Combining N-representability conditions on a budget: the valence electrons of GeF⁺ at 1.50 Å

GeF⁺, with its nuclei 1.50 Å apart along z. We keep 10 electrons in 8 localized RHF/def2-TZVP orbitals, and freeze the other 30. Filled in the mean field: 1 = σ(Ge–F), 2 = sp(F), 3 = px(F), 4 = py(F), 5 = s(Ge). Empty: 6 = px(Ge), 7 = py(Ge), 8 = σ*(Ge–F).

H = Σ h_pq E_pq + ½ Σ (pq|rs)(E_pq E_rs − δ_qr E_ps), where E_pq = a_p†a_q + b_p†b_q, and a and b annihilate up and down electrons. Our bounds are for this finite model, defined by these rounded integrals, with h_pq = h_qp, (pq|rs) = (qp|rs) = (rs|pq) and all others zero. Repulsion integrals under 10 were replaced by their mean field. All energies are in millihartree.
h11 = −7652, h22 = −7116, h33 = −6791, h44 = −6791, h55 = −3393, h66 = −3377, h77 = −3377, h88 = −3928, h12 = −376, h15 = −210, h18 = 1014, h25 = −4, h28 = −55, h36 = 786, h47 = 786, h58 = −510
(11|11) = 1010, (11|22) = 693, (11|33) = 802, (11|44) = 802, (11|55) = 308, (11|66) = 351, (11|77) = 351, (11|88) = 499, (22|22) = 1028, (22|33) = 792, (22|44) = 792, (22|55) = 235, (22|66) = 293, (22|77) = 293, (22|88) = 389, (33|33) = 836, (33|44) = 756, (33|55) = 266, (33|66) = 325, (33|77) = 312, (33|88) = 429, (44|44) = 836, (44|55) = 266, (44|66) = 312, (44|77) = 325, (44|88) = 429, (55|55) = 446, (55|66) = 366, (55|77) = 366, (55|88) = 338, (66|66) = 361, (66|77) = 321, (66|88) = 324, (77|77) = 361, (77|88) = 324, (88|88) = 370
(12|12) = 27, (13|13) = 118, (14|14) = 118, (18|18) = 90, (23|23) = 88, (24|24) = 88, (26|26) = 10, (27|27) = 10, (28|28) = 12, (34|34) = 40, (36|36) = 43, (38|38) = 21, (47|47) = 43, (48|48) = 21, (56|56) = 76, (57|57) = 76, (58|58) = 47, (67|67) = 20, (68|68) = 24, (78|78) = 24
(11|12) = −29, (11|15) = 15, (11|18) = −192, (11|36) = −108, (11|47) = −108, (11|58) = 79, (22|12) = 51, (22|18) = −140, (22|25) = 16, (22|28) = 41, (22|36) = −141, (22|47) = −141, (22|58) = 57, (33|12) = 34, (33|15) = 10, (33|18) = −155, (33|28) = 10, (33|36) = −134, (33|47) = −116, (33|58) = 66, (44|12) = 34, (44|15) = 10, (44|18) = −155, (44|28) = 10, (44|36) = −116, (44|47) = −134, (44|58) = 66, (55|12) = −16, (55|18) = 25, (55|28) = −23, (55|36) = 22, (55|47) = 22, (55|58) = −26, (66|28) = −17, (66|58) = 13, (77|28) = −17, (77|58) = 13, (88|12) = −15, (88|18) = −40, (88|28) = −11, (88|36) = −22, (88|47) = −22, (88|58) = 24
(12|36) = −15, (12|47) = −15, (13|16) = −19, (13|23) = 59, (13|26) = −22, (13|38) = −21, (13|56) = 17, (13|68) = 27, (14|17) = −19, (14|24) = 59, (14|27) = −22, (14|48) = −21, (14|57) = 17, (14|78) = 27, (15|58) = 14, (16|23) = −14, (16|38) = 11, (17|24) = −14, (17|48) = 11, (18|28) = −13, (18|36) = 48, (18|47) = 48, (18|58) = −10, (23|26) = −28, (23|38) = −10, (24|27) = −28, (24|48) = −10, (35|56) = 15, (36|47) = 35, (38|56) = 11, (45|57) = 15, (48|57) = 11, (56|68) = 17, (57|78) = 17

What is the best lower bound on the energy E of the lowest singlet that we can find, if the conditions that we add to P, Q and G may cost 5000 in all? The variational 2-RDM (two-electron reduced density matrix) lower bound, or bootstrap, is a semidefinite program. Its unknowns are the one- and two-body moments (expectation values), and it minimizes ⟨H⟩ under conditions that the true state meets. The moments that it finds, the minimizer, need not be those of any state. They can be taken real, and averaged over spin rotations and the changes of orbitals' signs that leave H unchanged. We start with the sum rules ⟨N⟩ = 10, ⟨E_pq N⟩ = 10⟨E_pq⟩ and ⟨S²⟩ = 0, and with ⟨O†O⟩ ≥ 0 for every O that removes two electrons (the P condition), adds two (Q) or moves one (G).

For orbital 1, say, n1 = E11, m1 = 2 − n1, S1 is its spin, and z1, s1 and d1 project on zero, single and double occupation. A configuration lists the number of electrons in each orbital. The upper bound comes from a truncated configuration-interaction (CI) trial state, here CISDT (up to three electrons moved from 22222000), at −37477.974. Its main configurations, with their weights rounded down, are 22222000 95.8%, 22220200 1.1%, 22220020 1.1%, 22112110 0.31%, 12122101 0.17%, 12212011 0.17%. We build several such states with the help of full CI, which is affordable here, and pick one with a small error. Full CI also guides the search, by showing how much is left to gain. Numbers are computed in floating point unless they are called proved. Proved bounds are rounded outwards. Unproved energies and gains can be off by 1 in their last digit, as we round them so that they add up. Working uses the printed numbers, an expectation value given without working uses the unrounded moments, and a 0 may be a small number rounded.

P, Q and G give −37482.682, which leaves a gap of 4.708. We show a few of the moments, rounded, in units of 10⁻⁵. We mostly pick ones that differ a lot from the trial state's, or that a test below depends on.
moment | meaning | trial state | minimizer
m1n8 | holes in σ(Ge–F) times electrons in σ*(Ge–F) | 902 | 1248
m3m5 | holes in px(F) times holes in s(Ge) | 88 | 1624
m3n6 | holes in px(F) times electrons in px(Ge) | 1205 | 2267
m4m5 | holes in py(F) times holes in s(Ge) | 88 | 1624
m4n7 | holes in py(F) times electrons in py(Ge) | 1205 | 2267
m5n8 | holes in s(Ge) times electrons in σ*(Ge–F) | 762 | 2262
E73E64 | electrons from px(F) to py(Ge) and from py(F) to px(Ge) | 5756 | 9440
Against the trial state, the minimizer changes the terms of H that move no electrons by +8.30. Among the others, it saves most on moving two electrons from px(F) and py(F) to px(Ge) and py(Ge) (−2.23), then a pair from σ(Ge–F) to σ*(Ge–F) (−1.48), then a pair from s(Ge) to σ*(Ge–F) (−1.13).
With K = n6 + n7 + n8 electrons excited, ⟨K(K − 1)⟩/⟨K⟩ would be 1 for double excitations alone. It is 0.99 in the trial state and 1.67 in the minimizer, whose excitations come in larger bunches.

Erdahl's T1 condition is ⟨O†O + OO†⟩ ≥ 0 for any sum O of products of three annihilators. The three-body terms cancel. T2 is like T1, but for products of a creator followed by two annihilators. The negative eigenvalues of the whole T1 matrix, over spin orbitals, add up to −9921 in those units, with most weight on products of the orbitals 567 (17%), 158 (9%), 556 (6%) and 557 (6%). Those of T2 add up to −57987, led by 5†36 (3%), 5†47 (3%), 5†37 (3%) and 5†46 (3%).

To find the numbered tests, we scan thousands of simple inequalities at the minimizer, and pick a few that it breaks, favouring short ones with a large estimated gain.

(1) An odd number of electrons in px(F), py(F), px(Ge) and py(Ge) leaves a net spin. With Y = m3 + m4 − n6 − n7 + 1 and T = S3 + S4 + S6 + S7, Y + 2Tz is odd, so its square is at least 1, and averaging over rotations gives 3Y² + 4T² ≥ 3.
⟨Y²⟩ = ⟨1 + 3 m3 + 3 m4 − n6 − n7 + 2 z3 + 2 z4 + 2 d6 + 2 d7 + 2 m3m4 − 2 m3n6 − 2 m3n7 − 2 m4n6 − 2 m4n7 + 2 n6n7⟩ = 100000 + 3(1549) + 3(1549) − 4022 − 4022 + 2(228) + 2(228) + 2(1681) + 2(1681) + 2(630) − 2(2267) − 2(1068) − 2(1068) − 2(2267) + 2(1133) = 99072
⟨T²⟩ = ⟨¾ s3 + ¾ s4 + ¾ s6 + ¾ s7 + 2 S3·S4 + 2 S3·S6 + 2 S3·S7 + 2 S4·S6 + 2 S4·S7 + 2 S6·S7⟩ = ¾(1093) + ¾(1093) + ¾(661) + ¾(661) + 2(78) + 2(−568) + 2(−147) + 2(−147) + 2(−568) + 2(170) = 267
⟨3Y² + 4T² − 3⟩ = 3(99072) + 4(267) − 300000 = −1716, which is impossible. The trial state gives 1081.

(2) An odd number of electrons in σ(Ge–F), s(Ge) and σ*(Ge–F) leaves a net spin. With Y = m1 + 2 m2 + m5 − n8 − 1 and T = S1 + S5 + S8, Y + 2Tz is odd, so 3Y² + 4T² ≥ 3.
⟨Y²⟩ = ⟨1 − m1 − m5 + 3 n8 + 2 z1 + 8 z2 + 2 z5 + 2 d8 + 4 m1m2 + 2 m1m5 − 2 m1n8 + 4 m2m5 − 4 m2n8 − 2 m5n8⟩ = 100000 − 821 − 5698 + 3(1712) + 2(154) + 8(14) + 2(2740) + 2(642) + 4(51) + 2(352) − 2(1248) + 4(60) − 4(205) − 2(2262) = 99109
⟨T²⟩ = ⟨¾ s1 + ¾ s5 + ¾ s8 + 2 S1·S5 + 2 S1·S8 + 2 S5·S8⟩ = ¾(514) + ¾(219) + ¾(429) + 2(−69) + 2(−189) + 2(−12) = 331.5
⟨3Y² + 4T² − 3⟩ = 3(99109) + 4(331.5) − 300000 = −1347, which is impossible. The trial state gives 1359. Mixing in 1347/2706 ≈ 50% of the trial state would repair it, so alone it can close at most that much of the gap.

T2′ extends T2 by letting each of its two squares add its own single annihilators, on any of the same orbitals, to O. Braces limit O to some orbitals. Three sets in braces give the orbitals for each of O's three factors. Doublet or quartet limits O to that spin. We can ask that a few orbitals have a positive reduced density matrix, with only the electron numbers and spins that the other orbitals can complete. Its higher moments are new unknowns, shared with any other condition on those orbitals.
A condition's cost is its number of Lagrange multipliers: one for an equation or inequality, and r(r + 1)/2 for each spin block with r rows, which makes 6304 for P, Q and G. Its least eigenvalue is that of its matrix at the current minimizer, in the moments' units, with a row for each distinct product of operators. Its gain is the rise in the bound when we add it and solve again. A density matrix has a row for each allowed state. Higher moments are chosen to make the least eigenvalue as large as possible, even where kept conditions share them.
These are the candidates, each tried on its own. Some come from the tests. The others are of types drawn at random, with any orbitals picked from many choices for a large estimated gain, at this minimizer or at the one with another candidate added.
condition | cost | least eigenvalue | gain
(a) (2) alone | 1 | – | 0.028
(b) T2′ on {1,5,8} | 606 | −115 | 0.317
(c) density matrix of {3,4,6,7} | 902 | −7.4 | 0.533
(d) density matrix of {5,6,7,8} | 902 | −12 | 1.826
(e) quartet T2 on {1,2,5,7,8}†{1,5,7,8}{4,5,7,8} | 1275 | −280 | 0.939
(f) T1 on {4,5,7}{4,6,8}{3,5,6,7} | 1396 | −435 | 1.132
(g) quartet T2 on {5,6,7}†{1,4,5,6,7,8}{3,4,5,6,7,8} | 2016 | −229 | 1.320
(h) T1 on {3,4,5,6,7,8} | 2695 | −444 | 1.599

Do the gains add? We try some pairs.
conditions | cost | sum of their gains | gain together
(a) and (c) | 903 | 0.561 | 0.533
(a) and (h) | 2696 | 1.627 | 1.599
(b) and (d) | 1508 | 2.143 | 1.907
(b) and (e) | 1881 | 1.256 | 0.939
(b) and (g) | 2622 | 1.637 | 1.439
(c) and (f) | 2298 | 1.665 | 1.463
(c) and (h) | 3597 | 2.132 | 1.717
(d) and (e) | 2177 | 2.765 | 2.137
(d) and (f) | 2298 | 2.958 | 2.161
(d) and (h) | 3597 | 3.425 | 2.219
(e) and (f) | 2671 | 2.071 | 1.570
(e) and (g) | 3291 | 2.259 | 1.682
Of these pairs, (d) and (h) overlap most, by 1.206. No pair gains much more than its parts.

These are all the combinations that fit the budget and leave no room for another candidate.
conditions | cost | sum of their gains | gain together
(a), (b), (c), (d) and (e) | 3686 | 3.643 | 2.478
(a), (b), (c), (d) and (f) | 3807 | 3.836 | 2.386
(a), (b), (c), (d) and (g) | 4427 | 4.024 | 2.428
(a), (b), (c), (e) and (f) | 4180 | 2.949 | 1.868
(a), (b), (c), (e) and (g) | 4800 | 3.137 | 1.774
(a), (b), (c), (f) and (g) | 4921 | 3.330 | 2.031
(a), (b), (c) and (h) | 4204 | 2.477 | 1.835
(a), (b), (d), (e) and (f) | 4180 | 4.242 | 2.326
(a), (b), (d), (e) and (g) | 4800 | 4.430 | 2.295
(a), (b), (d), (f) and (g) | 4921 | 4.623 | 2.332
(a), (b), (d) and (h) | 4204 | 3.770 | 2.262
(a), (b), (e) and (h) | 4577 | 2.883 | 1.954
(a), (b), (f) and (h) | 4698 | 3.076 | 1.716
(a), (c), (d), (e) and (f) | 4476 | 4.458 | 2.513
(a), (c), (d) and (h) | 4500 | 3.986 | 2.394
(a), (c), (e) and (h) | 4873 | 3.099 | 2.067
(a), (c), (f) and (h) | 4994 | 3.292 | 1.717
(a), (d), (e) and (h) | 4873 | 4.392 | 2.408
(a), (d), (f) and (h) | 4994 | 4.585 | 2.219
(a), (e), (f) and (g) | 4688 | 3.419 | 2.056
(a), (g) and (h) | 4712 | 2.947 | 1.928
We keep (a), (c), (d), (e) and (f). Adding up the separate gains would have chosen (a), (b), (d), (f) and (g), and lost 0.181.

The gap is now 2.195. What is still wrong with the minimizer? The unit is now 10⁻⁴.
moment | meaning | trial state | minimizer
m5 | holes in s(Ge) | 519 | 566
n6 | electrons in px(Ge) | 340 | 379
m3m5 | holes in px(F) times holes in s(Ge) | 9 | 47
E81² | a pair from σ(Ge–F) to σ*(Ge–F) | −597 | −709
E63E74 | electrons from px(F) to px(Ge) and from py(F) to py(Ge) | −1082 | −1212
Against the trial state, the minimizer changes the terms of H that move no electrons by +5.71. Among the others, it saves most on moving a pair from σ(Ge–F) to σ*(Ge–F) (−1.00), then two electrons from px(F) and py(F) to px(Ge) and py(Ge) (−0.91), then an electron from px(F) to px(Ge) (−0.63).
⟨K(K − 1)⟩/⟨K⟩ is 1.15, against 0.99 in the trial state.

The negative eigenvalues of T1 add up to −161, led by 158 (9%), 366 (9%), 567 (7%) and 558 (4%). Those of T2 add up to −984, led by 5†36 (5%), 6†58 (3%), 5†56 (3%) and 6†18 (3%).

Leaving out each addition in turn would lose 0.000, 0.187, 0.645, 0.156 and 0.035. So (2) could now be dropped. For comparison, P, Q and G would leave 2.117 with all of T1 at a cost of 15792, or 0.520 with all of T2′ at a cost of 164856.

For the conditions that we kept, the Lagrange multipliers write H as a constant plus terms with nonnegative expectation values (a sum-of-squares certificate, too long to print). Rounding them and the trial state, checking in exact arithmetic and rounding the result outwards proves −37480.170 ≤ E ≤ −37477.974.
Evaluating the certificate in the trial state shows where the remaining gap is, rounded so as to add up: 0.117 in P, 0.412 in Q, 0.813 in G, 0.088 in the density matrix of {3,4,6,7}, 0.538 in the density matrix of {5,6,7,8}, 0.171 in quartet T2 on {1,2,5,7,8}†{1,5,7,8}{4,5,7,8} and 0.056 in T1 on {4,5,7}{4,6,8}{3,5,6,7}. The other condition has under 0.001. Full CI gives −37478.416, so 0.442 of the gap is the trial state's own error.